Ground-state bootstrap of a Kerr oscillator and one linear mode

Bosonic modes a and b have, with no cut-off on the number of quanta,
  H = a†²a² + 2b†b − 2(a†b† + ab) + 0.25(a†b†a + a†ab).
Bound its lowest eigenvalue E₀ on both sides.

Bounds, including derived ones, are rounded outwards (lower ones down, upper ones up). Widths and growth factors come from the printed numbers, and keep two significant digits.

Means are taken in a ground state, averaged over complex conjugation, so they are real. The equations of motion are
  [a, H] = 2a†a² + 0.25b†a + 0.25ab − 2b†
  [b, H] = 0.25a†a − 2a† + 2b
Stationarity, ⟨[O, H]⟩ = 0, gives
  O = a: 2⟨a†a²⟩ + 0.25⟨ab⟩ + 0.25⟨b†a⟩ − 2⟨b⟩ = 0
  O = b: 0.25⟨a†a⟩ − 2⟨a⟩ + 2⟨b⟩ = 0
  O = a²: 4⟨a†a³⟩ + 0.5⟨a²b⟩ + 0.5⟨b†a²⟩ + 2⟨a²⟩ − 4⟨b†a⟩ = 0
  O = a†b: −2⟨a†b†a²⟩ + 0.25⟨a†a²⟩ − 0.25⟨b†ab⟩ − 0.25⟨b†²a⟩ − 2⟨a²⟩ + 2⟨b†a⟩ + 2⟨b²⟩ = 0
  O = ab: 2⟨a†a²b⟩ + 0.25⟨a†a²⟩ + 0.25⟨ab²⟩ + 0.25⟨b†ab⟩ − 2⟨a†a⟩ + 2⟨ab⟩ − 2⟨b†b⟩ + 0.25⟨a⟩ − 2 = 0
No operator lowers the ground energy, so ⟨O†[H, O]⟩ ≥ 0:
  O = a: −2⟨a†²a²⟩ − 0.5⟨a†ab⟩ + 2⟨ab⟩ ≥ 0
  O = a†: 2⟨a†²a²⟩ + 0.5⟨a†ab⟩ + 4⟨a†a⟩ − 2⟨ab⟩ + 0.5⟨b⟩ ≥ 0
  O = b: −0.25⟨a†ab⟩ + 2⟨ab⟩ − 2⟨b†b⟩ ≥ 0
  O = b†: 0.25⟨a†ab⟩ − 2⟨ab⟩ + 2⟨b†b⟩ + 2 ≥ 0
  O = a†a: 2⟨ab⟩ ≥ 0
  O = a†b: 2⟨a†²b†a²b⟩ − 0.25⟨a†²a²b⟩ + 0.5⟨a†b†ab²⟩ + 2⟨a†a²b⟩ + 2⟨a†b†ab⟩ − 2⟨b†ab²⟩ − 0.5⟨a†ab⟩ + 0.5⟨b†b²⟩ + 4⟨ab⟩ − 2⟨b†b⟩ ≥ 0

For a short certificate, H equals −4.4 + v†Gv, where the positive pivots of G's Gaussian elimination show that it is a sum of squares:
  v = (b, a†a, b†, a, a†, 1), G = [1.0102, −0.2281, 0, −0.0942, −0.8424, 0.6111; −0.2281, 1, 0.4781, −0.3881, 0.3881, −1.573; 0, 0.4781, 0.9898, −1.1576, 0.0942, −0.6111; −0.0942, −0.3881, −1.1576, 1.3993, 0, 0.421; −0.8424, 0.3881, 0.0942, 0, 0.7467, −0.8091; 0.6111, −1.573, −0.6111, 0.421, −0.8091, 2.6635], pivots ≈ 1.0, 0.95, 0.75, 0.0054, 0.0029, 0.11
So E₀ ≥ −4.4.

By themselves, squares O†O with O above weight 2 add nothing, since their leading terms can't cancel. They count in the rows that impose both ⟨O†O⟩ ≥ 0 and ⟨O†[H, O]⟩ ≥ 0. The weights are 1 for a and 2 for b. The table has the least and greatest ⟨H⟩ that the constraints allow, for all O up to a weight, from exactly checked semidefinite duals. The width between them is relative to 1.57, the best upper bound's gain over the best coherent state, whose energy is about −1.739.

constraints | free moments | lower | upper | width | seconds
squares only | 16 | −4.28 | none | — | 0.01
both, weight 2 | 14 | −4.28 | −1.68 | 1.7 | 0.03
both, weight 3 | 35 | −4.28 | −1.68 | 1.7 | 0.2
both, weight 4 | 60 | −3.30973 | −3.280 | 0.019 | 0.5
both, weight 5 | 105 | −3.30890 | −3.3032 | 0.0036 | 13
both, weight 6 | 154 | −3.30878704 | −3.30878702 | 1.3×10⁻⁸ | 69

A trial state with 30 oscillator states a mode gives E₀ ≤ −3.30878702. With constraints left out at weight 4, each bound's distance from the opposite end of the best interval, [−3.30878704, −3.30878702], grows by the factor in brackets:

restriction | lower | upper
O above weight 2 only annihilates | −4.28 (×1000) | −1.68 (×57)
O above weight 2 has at most one creation operator | −3.3186 (×10) | −3.18 (×4.5)
no O above weight 2 mixes modes | −3.404 (×100) | −2.48 (×29)
⟨O†[H, O]⟩ ≥ 0 only to weight 3, stationarity kept | −3.334 (×27) | −2.50 (×28)
⟨O†O⟩ only to weight 3 | −3.329 (×21) | −2.95 (×12)

With ⟨H⟩ at most the trial state's energy, the constraints bound other means, beside uncertified values.

mean of | certified at weight 4 | an optimum with squares only
a†a | [1.7390, 1.7460] | 1.67
b†b | [2.056, 2.067] | 1.81
a†²a² | [2.386, 2.398] | 1.33
a† + a | [−2.176, −2.162] | −0.43
a†² + a² | [1.5086, 1.5183] | 0.14
a†b + b†a | [2.313, 2.328] | 0.34
a†b† + ab | [4.245, 4.257] | 4.32
a†b†ab | [4.748, 4.769] | not fixed

The best coherent state, rounded to a = −1.2 and b = −1.4, gives E₀ ≤ −1.734. On the Fock states |0, 0⟩, |1, 1⟩, |1, 2⟩, |2, 2⟩, |2, 3⟩,
  H = [0, −2, 0, 0, 0; −2, 2, 0.25√2, −4, 0; 0, 0.25√2, 4, 0, −2√6; 0, −4, 0, 6, 0.5√3; 0, 0, −2√6, 0.5√3, 8],
and the vector (0.98, 1, −0.16, 0.51, −0.12) gives E₀ ≤ −2.0. The ratio ⟨a†²a²⟩/⟨a†a⟩² is in [0.782, 0.793], so the number distribution is narrower than Poisson's. The covariance of a†a and b†b is positive, in [1.139, 1.194].